Weighted cluster bounds for the Kondo–Hubbard model on the comb at n = 7/8

Spin-½ electrons move on an infinite one-dimensional lattice with sites A and B in each cell. Each site i also has a localized spin ½, labelled i′. Each cell's bonds, with the far end's cell offset in brackets, are of two types:
  α (backbone): A–A(1), with t = 1
  β (teeth): A–B, with t = 2
Coordination numbers are 3 for A, and 1 for B.

  H = −Σ_bonds t T_ij + Σ_sites [U d_i + J_K S_i·S_i′],

with T_ij = Σ_σ (c†_iσ c_jσ + h.c.), n_i = n_i↑ + n_i↓, d_i = n_i↑ n_i↓ and S_i the spin at i. Here U = 4 and J_K = −8. There are n = 7/8 electrons per site, or 7/4 per cell, and e is the ground-state energy per site. How well do clusters of 2 to 5 sites, and stars, bound e from below?

Bounds are rounded outwards (lower ones down, upper ones up), and levels are rounded down unless marked “about”. Unless stated otherwise, gaps and percentages come from the printed numbers.

Single bonds. Sharing each site's terms equally among its bonds writes H − μ Σ n_i, with μ = −1.6, as a sum of two-site operators h.
  α, 1 per cell (1 = A, 2 = A): h = −T_12 − (8/3)(S_1·S_1′ + S_2·S_2′) + (4/3)(d_1 + d_2) + (8/15)(n_1 + n_2). With N = 0 to 4 electrons the lowest levels are 0, −17/15, −1.1515, 19/15 and 4.8.
  β, 1 per cell (1 = A, 2 = B): h = −2 T_12 − (8/3) S_1·S_1′ + (4/3) d_1 − 8 S_2·S_2′ + 4 d_2 + (8/15) n_1 + 1.6 n_2. The levels are 0, −4/15 − (2/15)√226 ≥ −2.2712, −2.4784, 68/15 − (2/15)√586 ≥ 1.3056 and 9.6.
A cell has ⟨Σ n_i⟩ = 1.75, so e ≥ [−1.1515 − 2.4784 − 1.6 × 1.75]/2 ≥ −3.2150.

Stars. Give each site its own terms and half of each of its bonds. Its neighbours then enter through a single orbital 2, with hopping ½√(Σt²).
  A: Σt² = 2 × 1² + 2², so h = −√1.5 T_12 − 8 S_1·S_1′ + 4 d_1, with lowest levels 0, −1 − 0.5√10 ≥ −2.5812, −3.0879, 1 − 0.5√42 ≥ −2.2404 and 4 for N = 0 to 4.
  B: Σt² = 2², so h = −T_12 − 8 S_1·S_1′ + 4 d_1, with lowest levels 0, −1 − √2 ≥ −2.4143, −2.7828, 1 − √10 ≥ −2.1623 and 4 for N = 0 to 4.
So e ≥ [−3.0879 − 2.7828]/2 ≥ −2.9354.

Upper bounds come from trial states. Uncorrelated sites, filled at random so as to minimize just the on-site terms, have energy −1.75. A Fermi sea among frozen local spins in a quadrupled cell (a net spin of 0.18 per site, densities that differ by up to 0.47 on equivalent sites) gives e ≤ −2.4686. Matrix-product states of bond dimension 16, 40 and 100 give e ≤ −2.5966, −2.6017 and −2.6022, the last with Sᶻ = 1/8 per cell. A gap is the distance from a lower bound to −2.6022, relative to the energy −1.75 + 2.6022 = 0.8522 gained over the uncorrelated sites.

Anderson's clusters. Averaging a ground state over the lattice's symmetries keeps its energy and gives equivalent terms equal means. So if a cluster operator h has the same total coefficient, for each type of term, as one cell of H − μ Σ n_i, then 2e − 1.75μ = ⟨h⟩, which is at least the lowest level λ of h over all sectors of particle number and Sᶻ. Each bound has its own best μ, and a cluster's means refer to a mixture of the lowest states of h with the right density. The table gives the lower bound on e when each total is shared equally, and when the shares are optimized. Sites are named by position, so B1 is site B of cell 1.
row | sites | shape | bonds | largest sector | equal weights | optimized | gap | seconds
(a) | A0 B0 A1 | path | 1α 1β | 56 | −2.8710 | −2.8019 | 23% | <0.1
(b) | A0 B0 A1 B1 | path | 1α 2β | 346 | −2.7068 | −2.7068 | 12% | 0.1
(c) | A0 A1 B1 A2 | star | 2α 1β | 346 | −2.8886 | −2.6947 | 11% | 0.2
(d) | A0 B0 A1 B1 A2 | tree | 2α 2β | 2252 | −2.7597 | −2.6586 | 6.6% | 5
With equal weights (c) and (d) each lose to some smaller cluster. Optimized, (c) with 4 sites beats every equal-weight row.

Number the sites as listed, from 1. Row (a) has bonds α 13, β 12. Its optimized weights, at μ = −0.93, round to
  h = −T_13 − 2 T_12 − 7.01 S_1·S_1′ − 0.99 S_3·S_3′ − 8 S_2·S_2′ + 2.95 d_1 + 1.05 d_3 + 4 d_2 + 0.98 n_1 − 0.05 n_3 + 0.93 n_2.
With 0, 1, 2, … electrons the lowest levels are about 0.00, −3.10, −3.977, −3.975, −2.51, 3.27, 11.72. The proved minimum gives e ≥ [−3.9773 − 0.93 × 1.75]/2 = −2.8024. A separate certificate, not shown, has less rounded coefficients, and its own minimum over all particle numbers gives −2.8019.

Row (c) has bonds α 12 24, β 23. In its certificate, at μ = −1.1, h is the sum over rows of the coefficient times the average of the operators.
operators | equal share | mean at equal shares (uncertified) | optimized coefficient, rounded
S_i·S_i′ on A, total −8:
  S_1·S_1′, S_4·S_4′ | 2/3 | 0.21 | −0.49
  S_2·S_2′ | 1/3 | 0.15 | −7.51
d_i on A, total 4:
  d_1, d_4 | 2/3 | 0.01 | 0.29
  d_2 | 1/3 | 0.17 | 3.71
n_i on A, total 1.1:
  n_1, n_4 | 2/3 | 0.88 | −0.06
  n_2 | 1/3 | 1.02 | 1.16
The terms that leave no choice add −(T_12 + T_24)/2 − 2 T_23 − 8 S_3·S_3′ + 4 d_3 + 1.1 n_3.
The levels are about 0.00, −2.90, −3.38, −3.463, −3.465, −3.29, −2.87, 3.44, 12.40. The proved minimum gives e ≥ [−3.4654 − 1.1 × 1.75]/2 = −2.6952. A separate certificate with less rounded coefficients gives −2.6947. Equal weights let ⟨d_2⟩ exceed ⟨d_1⟩ by 0.16, and the optimum brings both to about 0.06.

Reweighting (c) gains 0.1939, or 68% of its gap at equal weights. By the unrounded bounds of separate runs, reweighting only d_i gives 67% of that gain, only S_i·S_i′ gives 22% and only n_i gives 3%. Reweighting all but d_i gives 79%, all but S_i·S_i′ gives 86% and all but n_i gives 95%.

The gap 0.0925 of (c) splits among the terms of H by the difference of their uncertified means:
term | coefficient per site | mean in the bound | in the best trial state | part of the gap
T_ij on α bonds | −0.5 | 0.6470 | 0.4145 | 0.1163
T_ij on β bonds | −1 | 1.0730 | 1.0751 | −0.0021
S_i·S_i′ on A | −4 | 0.1746 | 0.1804 | −0.0232
d_i on A | 2 | 0.0586 | 0.0573 | −0.0026
S_i·S_i′ on B | −4 | 0.2013 | 0.2000 | 0.0052
d_i on B | 2 | 0.0441 | 0.0435 | −0.0012
These approximate parts add up to 0.0924.

Result: −2.6586 ≤ e ≤ −2.6022, a gap of 6.6%. The lower bound comes from row (d), by a separate certificate that is not shown. The best mean-field energy found, −2.4686, is too high by 0.1336 to 0.1900.